Self-gravitating matter in 2D: 27 fermions with 7, 7, 7 and 6 in four internal states

In the 2D continuum, with ħ = G = m = 1, 27 fermions with 7, 7, 7 and 6 in four internal states have H = Σ pᵢ²/2 − Σ 1/rᵢⱼ, with 351 pairs. Bound the lowest energy E at zero total momentum.

Final and intermediate bounds are rounded outwards (lower ones down, upper ones up). Gaps come from the printed bounds.

1. Pairs. Since Σ pᵢ² = Σ (pᵢ − pⱼ)²/27, H is 2/27 of a sum over pairs of −∇² − 27/(2r), whose lowest even and odd levels are −729/4 and −81/4. Ignoring the Pauli principle, E ≥ −26·(729/4) = −4738.5.
The swaps of internal states sum to at least the total content (column − row) of the Young diagram with rows 7, 7, 7, 6, which is 21 + 14 + 7 − 3 = 39. So on average at least 195 pairs are odd in space, and E ≥ −(2/27)(156·(729/4) + 195·(81/4)) = −2398.5.

2. Each particle as a nucleus. Following Lévy-Leblond, H = Σᵢ Σⱼ (pⱼ²/52 − 1/(2rᵢⱼ)) over j ≠ i. For each i the other 26 are independent fermions with levels −13/(4n²), where n = 1/2, 3/2, 5/2, … has 1, 3, 5, … orbitals.
For 27 choices of i they fill the shells as 4, 12, 10, and Σ 1/n² = 4/(1/4) + 12/(9/4) + 10/(25/4) = 344/15.
So E ≥ −(13/4)·(27·(344/15)) = −2012.4.

3. A determinant. Fill the unit oscillator's orbitals, labelled by right and left circular quanta: (0,0) (1,0) (0,1) (2,0) (1,1) (0,2) (2,1) for three internal states; (0,0) (1,0) (0,1) (2,0) (1,1) (0,2) for one internal state. The pair distribution follows from the form factors ⟨a|e^(ik·r)|b⟩, quoted without e^(−x/2), where x = k²/2. Each mode contributes the Laguerre polynomial Lₙ(y) on the diagonal, and the squared modulus (m!/n!)y^(n−m)[Lₘ^(n−m)(y)]² between m < n quanta, with y = x/2.
The diagonal form factors sum to 27 − 41x/2 + 31x²/8 − 3x³/16, whose square is 729 − 1107x + 1259x²/2 − 169x³ + 1453x⁴/64 − 93x⁵/64 + 9x⁶/256.
Exchange removes the sum of all squared moduli, 7 + 15x²/4 − x³/2 + 13x⁴/64 − x⁵/64 + x⁶/256 (each of three internal states) and 6 + 4x² − x³ + x⁴/4 (one internal state).
Halving the rest, Σ⟨e^(ik·rᵢⱼ)⟩ = (351 − 1107x/2 + 2457x²/8 − 333x³/4 + 699x⁴/64 − 45x⁵/64 + 3x⁶/256)e^(−x). By Fourier transformation, xʲe^(−x) adds to ⟨rˢ⟩ the Gaussian's value times (−s/2)(1 − s/2)…(j − 1 − s/2).
In Σ⟨1/rᵢⱼ⟩ the powers of x count as 1, 1/2, 3/4, 15/8, … times √(π/2), which gives (351 − 1107/4 + 7371/32 − 4995/32 + 73395/1024 − 42525/2048 + 31185/16384)·√(π/2) ≥ 252.30.
No particle can lose a quantum, so the centre of mass is in its ground state, and the relative motion has the oscillator energy 41 + 26 = 67, half of it kinetic.
The best dilation gives E ≤ −252.30²/134 ≤ −475.0. Jensen's inequality with Σ⟨rᵢⱼ²⟩ = 1809 would have given only −351³/(1809·134) ≤ −178.3.

Result: −2012.4 ≤ E ≤ −475.0. Relative to the trial state's total binding, 475.0, the gaps are 898% (pairs), 405% (even and odd pairs) and 324% (Lévy-Leblond). As bosons in one Gaussian, the 27 would reach −(351·√(π/2))²/52 ≤ −3721.6, so the Pauli principle costs at least 1709.2.

Second case. With ħ = G = m = 1, 27 fermions with 5, 5, 5, 4, 4 and 4 in six internal states have H = Σ pᵢ²/2 − Σ 1/rᵢⱼ, with 351 pairs.

1. Pairs. Since Σ pᵢ² = Σ (pᵢ − pⱼ)²/27, H is 2/27 of a sum over pairs of −∇² − 27/(2r), whose lowest even and odd levels are −729/4 and −81/4. Ignoring the Pauli principle, E ≥ −26·(729/4) = −4738.5.
The swaps of internal states sum to at least the total content (column − row) of the Young diagram with rows 5, 5, 5, 4, 4, 4, which is 10 + 5 + 0 − 6 − 10 − 14 = −15. So on average at least 168 pairs are odd in space, and E ≥ −(2/27)(183·(729/4) + 168·(81/4)) = −2722.5.

2. Each particle as a nucleus. Following Lévy-Leblond, H = Σᵢ Σⱼ (pⱼ²/52 − 1/(2rᵢⱼ)) over j ≠ i. For each i the other 26 are independent fermions with levels −13/(4n²), where n = 1/2, 3/2, 5/2, … has 1, 3, 5, … orbitals.
For 15 choices of i they fill the shells as 6, 18, 2, and Σ 1/n² = 6/(1/4) + 18/(9/4) + 2/(25/4) = 32.32.
For twelve choices of i they fill the shells as 6, 17, 3, and Σ 1/n² = 6/(1/4) + 17/(9/4) + 3/(25/4) = 7208/225.
So E ≥ −(13/4)·(15·32.32 + 12·(7208/225)) = −211874/75 ≥ −2825.0.

3. A determinant. Fill the unit oscillator's orbitals, labelled by right and left circular quanta: (0,0) (1,0) (0,1) (2,0) (1,1) for three internal states; (0,0) (1,0) (0,1) (1,1) for three internal states. The squared form factors between different orbitals are x/2 for (0,0)(1,0), (0,0)(0,1); x²/8 for (0,0)(2,0); x²/4 for (0,0)(1,1), (1,0)(0,1); x − x²/2 + x³/16 for (1,0)(2,0); x/2 − x²/2 + x³/8 for (1,0)(1,1), (0,1)(1,1); x³/16 for (0,1)(2,0); x²/2 − x³/4 + x⁴/32 for (2,0)(1,1).
The diagonal form factors sum to 27 − 15x + 15x²/8, whose square is 729 − 810x + 1305x²/4 − 225x³/4 + 225x⁴/64.
Exchange removes the sum of all squared moduli, 5 + 5x²/2 − x³/2 + 9x⁴/64 (each of three internal states) and 4 + x² + x⁴/16 (each of three internal states).
Halving the rest, Σ⟨e^(ik·rᵢⱼ)⟩ = (351 − 405x + 1263x²/8 − 219x³/8 + 93x⁴/64)e^(−x).
In Σ⟨1/rᵢⱼ⟩ the powers of x count as 1, 1/2, 3/4, 15/8, … times √(π/2), which gives (351 − 405/2 + 3789/32 − 3285/64 + 9765/1024)·√(π/2) ≥ 282.13.
No particle can lose a quantum, so the centre of mass is in its ground state, and the relative motion has the oscillator energy 30 + 26 = 56, half of it kinetic.
The best dilation gives E ≤ −282.13²/112 ≤ −710.6. Jensen's inequality with Σ⟨rᵢⱼ²⟩ = 1512 would have given only −351³/(1512·112) ≤ −255.3.

Result: −2722.5 ≤ E ≤ −710.6. Relative to the trial state's total binding, 710.6, the gaps are 567% (pairs), 283% (even and odd pairs) and 298% (Lévy-Leblond). As bosons in one Gaussian, the 27 would reach −(351·√(π/2))²/52 ≤ −3721.6, so the Pauli principle costs at least 999.1.